A ferromagnet with one antiferromagnetic bond on a graph of seven sites and eleven bonds

For spins ½, Dᵢⱼ = 1/4 − Sᵢ·Sⱼ projects a pair on its singlet. Up to which K is the polarized state, of energy 0, a ground state?
  (a) H = 2D₁₂ + 2D₁₃ + D₂₃ + 2D₂₄ + 2D₃₄ + 2D₃₅ + 3D₄₅ + D₄₆ + 2D₄₇ + 3D₅₇ − K·D₆₇
  (b) H = D₁₂ + D₁₃ + 2D₂₃ + D₂₄ + 2D₃₅ + 4D₄₅ + 4D₄₆ + 4D₄₇ + 4D₅₇ + 4D₆₇ − K·D₃₄
  (c) H = D₁₂ + D₁₃ + D₂₃ + 2D₂₄ + D₃₄ + D₄₅ + D₄₆ + D₄₇ + D₅₇ + D₆₇ − K·D₃₅
  (d) H = D₁₂ + D₁₃ + D₂₃ + D₂₄ + D₃₅ + D₄₅ + 3D₄₆ + 3D₄₇ + 3D₅₇ + D₆₇ − K·D₃₄

Bounds are rounded outwards (lower ones down, upper ones up).

(a) By the octopus inequality of Caputo, Liggett and Richthammer, a star of positive couplings obeys Σᵢ JᵢDₖᵢ ≥ Σ JᵢJⱼDᵢⱼ/ΣJ, summed over the pairs of its ends, just as a star of conductances equals a mesh. Remove sites 1, 2, 3, 5 and 4 in turn:
  2D₁₂ + 2D₁₃ ≥ D₂₃, making 2D₂₃
  2D₂₃ + 2D₂₄ ≥ D₃₄, making 3D₃₄
  3D₃₄ + 2D₃₅ ≥ (6/5)D₄₅, making (21/5)D₄₅
  (21/5)D₄₅ + 3D₅₇ ≥ (7/4)D₄₇, making (15/4)D₄₇
  D₄₆ + (15/4)D₄₇ ≥ (15/19)D₆₇
So H ≥ (15/19 − K)D₆₇, whatever the number of flipped spins.

One flipped spin with amplitudes cᵢ has 2⟨ψ|Dᵢⱼ|ψ⟩ = (cᵢ − cⱼ)². Take the network's voltages, in reverse order: c₆ = 114, c₇ = 0,
  c₄ = (4c₆ + 15c₇)/19 = 24
  c₅ = (7c₄ + 5c₇)/12 = 14
  c₃ = (3c₄ + 2c₅)/5 = 20
  c₂ = (c₃ + c₄)/2 = 22
  c₁ = (c₂ + c₃)/2 = 21
Then 2⟨ψ|H|ψ⟩ = 2·1² + 2·1² + 2² + 2·2² + 2·4² + 2·6² + 3·10² + 90² + 2·24² + 3·14² − 114²K = 10260 − 12996K. The threshold is exactly K = 15/19 ≈ 0.7895.

Subtracting the mean of c leaves this unchanged, and makes the squared norm 15093 − 215²/7 = 59426/7. At K = 1, then, the ground-state energy is at least 15/19 − 1 = −4/19 ≥ −0.2106 and at most (10260 − 12996)/(2·(59426/7)) ≤ −0.1611. Numerically (uncertified) it is −0.165.

(b) Remove sites 1, 2, 6, 7 and 5 in turn:
  D₁₂ + D₁₃ ≥ (1/2)D₂₃, making (5/2)D₂₃
  (5/2)D₂₃ + D₂₄ ≥ (5/7)D₃₄
  4D₄₆ + 4D₆₇ ≥ 2D₄₇, making 6D₄₇
  6D₄₇ + 4D₅₇ ≥ (12/5)D₄₅, making (32/5)D₄₅
  2D₃₅ + (32/5)D₄₅ ≥ (32/21)D₃₄, making (47/21)D₃₄
So H ≥ (47/21 − K)D₃₄.

The voltages are c₃ = 21, c₄ = 0,
  c₅ = (5c₃ + 16c₄)/21 = 5
  c₇ = (3c₄ + 2c₅)/5 = 2
  c₆ = (c₄ + c₇)/2 = 1
  c₂ = (5c₃ + 2c₄)/7 = 15
  c₁ = (c₂ + c₃)/2 = 18
Then 2⟨ψ|H|ψ⟩ = 3² + 3² + 2·6² + 15² + 2·16² + 4·5² + 4·1² + 4·2² + 4·3² + 4·1² − 21²K = 987 − 441K. The threshold is exactly K = 47/21 ≈ 2.2381.

The squared norm becomes 1020 − 62²/7 = 3296/7. At K = 3, then, the ground-state energy is at least 47/21 − 3 = −16/21 ≥ −0.7620 and at most (987 − 1323)/(2·(3296/7)) = −147/412 ≤ −0.3567. Numerically it is −0.492.

(c) Remove sites 1, 2, 6, 7 and 4 in turn:
  D₁₂ + D₁₃ ≥ (1/2)D₂₃, making (3/2)D₂₃
  (3/2)D₂₃ + 2D₂₄ ≥ (6/7)D₃₄, making (13/7)D₃₄
  D₄₆ + D₆₇ ≥ (1/2)D₄₇, making (3/2)D₄₇
  (3/2)D₄₇ + D₅₇ ≥ (3/5)D₄₅, making (8/5)D₄₅
  (13/7)D₃₄ + (8/5)D₄₅ ≥ (104/121)D₃₅
So H ≥ (104/121 − K)D₃₅.

The voltages are c₃ = 121, c₅ = 0,
  c₄ = (65c₃ + 56c₅)/121 = 65
  c₇ = (3c₄ + 2c₅)/5 = 39
  c₆ = (c₄ + c₇)/2 = 52
  c₂ = (3c₃ + 4c₄)/7 = 89
  c₁ = (c₂ + c₃)/2 = 105
Then 2⟨ψ|H|ψ⟩ = 16² + 16² + 32² + 2·24² + 56² + 65² + 13² + 26² + 39² + 13² − 121²K = 12584 − 14641K. The threshold is exactly K = 104/121 ≈ 0.8595.

The squared norm becomes 42037 − 471²/7 = 72418/7. At K = 1, then, the ground-state energy is at least 104/121 − 1 = −17/121 ≥ −0.1405 and at most (12584 − 14641)/(2·(72418/7)) ≤ −0.0994. Numerically it is −0.103.

(d) Remove sites 1, 2, 6, 7 and 5 in turn:
  D₁₂ + D₁₃ ≥ (1/2)D₂₃, making (3/2)D₂₃
  (3/2)D₂₃ + D₂₄ ≥ (3/5)D₃₄
  3D₄₆ + D₆₇ ≥ (3/4)D₄₇, making (15/4)D₄₇
  (15/4)D₄₇ + 3D₅₇ ≥ (5/3)D₄₅, making (8/3)D₄₅
  D₃₅ + (8/3)D₄₅ ≥ (8/11)D₃₄, making (73/55)D₃₄
So H ≥ (73/55 − K)D₃₄.

The voltages are c₃ = 165, c₄ = 0,
  c₅ = (3c₃ + 8c₄)/11 = 45
  c₇ = (5c₄ + 4c₅)/9 = 20
  c₆ = (3c₄ + c₇)/4 = 5
  c₂ = (3c₃ + 2c₄)/5 = 99
  c₁ = (c₂ + c₃)/2 = 132
Then 2⟨ψ|H|ψ⟩ = 33² + 33² + 66² + 99² + 120² + 45² + 3·5² + 3·20² + 3·25² + 15² − 165²K = 36135 − 27225K. The threshold is exactly K = 73/55 ≈ 1.3273.

The squared norm becomes 56900 − 466²/7 = 181144/7. At K = 2, then, the ground-state energy is at least 73/55 − 2 = −37/55 ≥ −0.6728 and at most (36135 − 54450)/(2·(181144/7)) ≤ −0.3538. Numerically it is −0.418.